Adsorbed layer on the stuffed honeycomb lattice, with a hard core, V₃′, ε_A and ε_B

The infinite stuffed honeycomb lattice consists of the integer points (x, y), of type A where x − y is divisible by 3 and B elsewhere, with metric R² = x² + xy + y². Each site has an occupation n = 0 or 1, and H = Σ V nᵢnⱼ, counting each pair once, with couplings labelled by symmetry class. No two particles may form a pair of class 1, 1′, 2 or 2′. A particle also costs ε_A on type A and ε_B on type B. The particles model adatoms on the top (A) and hollow (B) sites of a close-packed layer, ignoring any lower symmetry of the substrate.

class | R² | example | pairs per site
1 | 1 | (0,0) to (1,0), A–B | 2
1′ | 1 | (1,0) to (0,1), B–B | 1
2 | 3 | (2,0) to (0,1), B–B | 2
2′ | 3 | (0,0) to (1,1), A–A | 1
3′ | 4 | (−1,0) to (1,0), B–B | 1

Bound the least energy per site E₀ at each coverage θ from 0 to close packing, for (V₃′, ε_A, ε_B) = (−4, 3, 0), (3, 2, 0), (5, 0, 4) and (1, 0, 0).

With spatial averages θ = ⟨n⟩ and P = ⟨nᵢnⱼ⟩, the energy per site is E = V₃′P₃′ + (1/3)ε_A θ_A + (2/3)ε_B θ_B. An inequality that holds in every state of a small cluster can be averaged over all the cluster's symmetry images. That makes it a linear constraint on these moments in any configuration, periodic or not. Below, a, b, c, … are the values on a cluster's sites, in order, and brackets give the classes of their pairs. Coexisting domains of two structures attain the chord between their points (θ, E). Kanamori's method proves a chord to be E₀ by writing E minus the chord as a sum of nonnegative terms. Overall θ = (θ_A + 2θ_B)/3.

For (−4, 3, 0), E = θ_A − 4P₃′. A search of periodic cells suggests these structures, with moments (θ_A, θ_B, P₃′):
I: the empty lattice; (0, 0, 0); θ = 0, E = 0
II: particles only at (0,1), (2,1), with periods (2,2), (−2,4) (12-site 2×2 cell); (0, 1/4, 1/4); θ = 1/6, E = −1
III: particles only at (0,0), (2,0), (0,2), with periods (2,2), (−2,4) (12-site 2×2 cell); (1/4, 1/4, 1/4); θ = 1/4, E = −3/4

On the pair a (−1,0), b (1,0) [types BB; in class 3′], L₁ = ⟨a(1−b)⟩ = θ_B − P₃′ ≥ 0.
Chord I–II is exact, as E + 6θ = 4L₁ + 3θ_A ≥ 0.
On the centred triangle a (1,−1), b (1,0), c (2,0), d (0,1) [types BBBB; all pairs excluded], only one particle fits, so L₂ = 1 − 4θ_B ≥ 0.
Chord II–III is exact, as E − (3θ − 3/2) = 4L₁ + (3/2)L₂ ≥ 0.
On the centred triangle a (2,−1), b (0,0), c (1,0), d (1,1) [types AABA; all pairs excluded], only one particle fits, so L₃ = 1 − 3θ_A − θ_B ≥ 0.
Also 1/4 − θ = (5/36)L₂ + (1/9)L₃, so III is close-packed.

So at chemical potential μ the ground state has θ = 1/6 for −6 < μ < 3. A linear program at fixed θ also bounds E₀, starting from the range that the one-site moments leave each term alone (Fréchet's inequalities). The table gives its bound at the θ of II and III as larger clusters are admitted, and the worst gap there, relative to |E| = 1 of II.

θ | 1/6 | 1/4 | gap
each term alone (Fréchet) | −1 | −3/2 | 75%
plus L on ≤ 4 sites | −1 | −3/4 | 0

For (3, 2, 0), E = (2/3)θ_A + 3P₃′. The candidates are:
I: θ = 0, E = 0
IV: particles only at (0,1), with periods (3,0), (0,3) (9-site √3×√3 cell); (0, 1/6, 0); θ = 1/9, E = 0
V: particles only at (0,0), (0,2), with periods (2,2), (−2,4) (12-site 2×2 cell); (1/4, 1/8, 0); θ = 1/6, E = 1/6
III: θ = 1/4, E = 11/12

Chord I–IV is exact, as E = (2/3)θ_A + 3P₃′ ≥ 0.
On the centred hexagon a (1,0), b (2,0), c (0,1), d (1,1), e (2,1), f (0,2), g (1,2) [types BBBABBB; ab, ac, ad, ae, af, bc, bd, be, bg, cd, cf, cg, de, df, dg, ef, eg, fg excluded; ag, bf, ce in class 3′], the integer N = a+b+c+d+e+f+g has ⟨N⟩ = θ_A + 6θ_B and ⟨N²⟩ = θ_A + 6θ_B + 6P₃′, so (N−1)(N−2) ≥ 0 gives L₄ = 1 − θ_A − 6θ_B + 3P₃′ ≥ 0.
Chord IV–V is exact, as E − (3θ − 1/3) = (1/3)L₄ + 2P₃′ ≥ 0.
On a (2,−1), b (0,0), c (1,0), d (2,0), e (0,1), f (1,1), g (2,1), k (0,2), l (1,2) [types AABBBABBB], add these lines, whose means follow the arrows:
  −(a + b + f) → −3θ_A
  g + k − (c + d + e + l) → −2θ_B
  cl → P₃′
  ae + bd − (ag + bk) → 0, in a further class 3, with R² = 4
  al + bl − (ak + bg) → 0, in a further class 4, with R² = 7
Over 23 allowed states the least sum is −1, so L₅ = 1 − 3θ_A − 2θ_B + P₃′ ≥ 0.
Chord V–III is exact, as E − (9θ − 4/3) = (5/6)L₄ + (1/2)L₅ ≥ 0.
So θ = 1/9 for 0 < μ < 3 and θ = 1/6 for 3 < μ < 9.

For (5, 0, 4), E = (8/3)θ_B + 5P₃′. The candidates are:
I: θ = 0, E = 0
VI: particles only at (0,0), with periods (3,0), (0,3) (9-site √3×√3 cell); (1/3, 0, 0); θ = 1/9, E = 0
V: θ = 1/6, E = 1/3
III: θ = 1/4, E = 23/12

Chord I–VI is exact, as E = (8/3)θ_B + 5P₃′ ≥ 0.
Chord VI–V is exact, as E − (6θ − 2/3) = (2/3)L₅ + (13/3)P₃′ ≥ 0.
Chord V–III is exact, as E − (19θ − 17/6) = (13/12)L₄ + (7/4)L₅ ≥ 0.
So θ = 1/9 for 0 < μ < 6 and θ = 1/6 for 6 < μ < 19.

For (1, 0, 0), E = P₃′. The candidates are:
I: θ = 0, E = 0
V: θ = 1/6, E = 0
III: θ = 1/4, E = 1/4

Chord I–V is exact, as E = P₃′ ≥ 0.
Chord V–III is exact, as E − (3θ − 1/2) = (1/4)L₄ + (1/4)L₅ ≥ 0.
So θ = 1/6 for 0 < μ < 3.

The searches whose results were kept took 0.2 s, with candidate clusters and inequalities already listed.